Model of an ion on its second red and first blue sidebands with a Stark term: bounds on ⟨σz⟩

A doublet (σz = ±1, σ₊ = σ₋† = |↑⟩⟨↓|) couples to an untruncated oscillator a. In units of a's quantum,
H = a†a + 0.5σz + 0.5σz a†a + 0.25(a²σ₊ + a†²σ₋) + 0.2(a†σ₊ + aσ₋).
Enclose ⟨σz⟩ in the lowest of the states that H connects to |0,↓⟩ (no quanta).

Bounds are rounded outwards (lower ones down, upper ones up), and pivots are rounded down. Widths come from the printed numbers.

a²σ₊ annihilates |0,↓⟩, and a†σ₊ and a†²σ₋ alternately generate |0,↓⟩, |1,↑⟩, |3,↓⟩, |4,↑⟩, |6,↓⟩, …. In this chain d(n) = ⟨n|H|n⟩ and β(n) = ⟨n−1|H|n⟩², counting sites from 0.
|3j,↓⟩: d(2j) = 3j − 0.5 − 0.5(3j) = 1.5j − 0.5, β(2j) = 0.0625(3j)(3j−1).
|3j+1,↑⟩: d(2j+1) = (3j+1) + 0.5 + 0.5(3j+1) = 4.5j + 2, β(2j+1) = 0.04(3j+1).
Thus d = −0.5, 2, 1, 6.5, 2.5, 11, 4, 15.5, … and β = 0, 0.04, 0.375, 0.16, 1.875, 0.28, 4.5, 0.4, ….

The lowest state is a trial state for H + εσz, whose lowest level therefore obeys E(ε) ≤ E(0) + ε⟨σz⟩. So E(0) is needed from above, and E(±ε) from below. The state ψ = (100, −9, 4) has Σψ² = 10097 and Σdψ² = −5000 + 162 + 16 = −4822, and the links subtract 2(900√0.04 + 36√0.375) ≥ 404, so ⟨H⟩ ≤ (−4822 − 404)/10097 ≤ −0.5175. Its own value of σz, (−10000 + 81 − 16)/10097 ≈ −0.984, is no bound.

For ε = 0.05, d(2j) = 1.5j − 0.55 and d(2j+1) = 4.5j + 2.05. For any weight q > 0, a link can lower the energy by at most qψ(n)² + (β/q)ψ(n−1)², by a completed square. So H ≥ diag R, with R(n) = d(n) − q(n) − β(n+1)/q(n+1) and q(0) = 0. The weights q(2j) = 0.25(3j) and q(2j+1) = 0.25(3j+1) give
R(2j) = 1.5j − 0.55 − 0.25(3j) − 0.16 = 0.75j − 0.71,
R(2j+1) = 4.5j + 2.05 − 0.25(3j+1) − 0.25(3j+2) = 3j + 1.3.
Beyond site 3, R(n) ≥ R(4) = 0.79 ≥ x = −0.5671, so there the pivots of H − x, eliminated inwards by p(n) = d(n) − x − β(n+1)/p(n+1), are at least q(n). From q(4) = 1.5, rounding down:
p(3): 7.1171 − 1.875/1.5 → 5.8671
p(2): 1.5171 − 0.16/5.8671 → 1.4898
p(1): 2.6171 − 0.375/1.4898 → 2.3653
p(0): 0.0171 − 0.04/2.3653 → 0.0001
All are positive, so E(0.05) ≥ −0.5671.

For ε = −0.05, d(2j) = 1.5j − 0.45 and d(2j+1) = 4.5j + 1.95. The same q gives R(2j) = 0.75j − 0.61 and R(2j+1) = 3j + 1.2. Beyond site 3, R(n) ≥ R(4) = 0.89 ≥ x = −0.4686, and from q(4) = 1.5:
p(3): 6.9186 − 1.875/1.5 → 5.6686
p(2): 1.5186 − 0.16/5.6686 → 1.4903
p(1): 2.4186 − 0.375/1.4903 → 2.1669
p(0): 0.0186 − 0.04/2.1669 → 0.0001
So E(−0.05) ≥ −0.4686.

Hence ⟨σz⟩ ≥ (−0.5671 + 0.5175)/0.05 = −0.992 and ⟨σz⟩ ≤ (−0.5175 + 0.4686)/0.05 = −0.978. With more digits in the energies:
last site kept | ε | lower | upper | width/range of σz
1 | ±0.1 | −1.022 | −0.939 | 0.042
1 | ±0.01 | −1.38 | −0.58 | 0.40
1 | ±0.001 | −4.89 | 2.93 | 3.9
3 | ±0.1 | −0.9859 | −0.9830 | 0.0015
3 | ±0.01 | −0.9854 | −0.9837 | 8.5e-4
3 | ±0.001 | −0.991 | −0.978 | 0.0065
6 | ±0.1 | −0.9858 | −0.9830 | 0.0014
6 | ±0.01 | −0.98469 | −0.98442 | 1.4e-4
6 | ±0.001 | −0.984570 | −0.984542 | 1.4e-5

The curvature −E″(0) ≈ 0.027 adds about 0.027|ε| to the width at small ε, while errors in the energies are divided by |ε|. From the row with last site 6 and ε = ±0.001, −0.984570 ≤ ⟨σz⟩ ≤ −0.984542.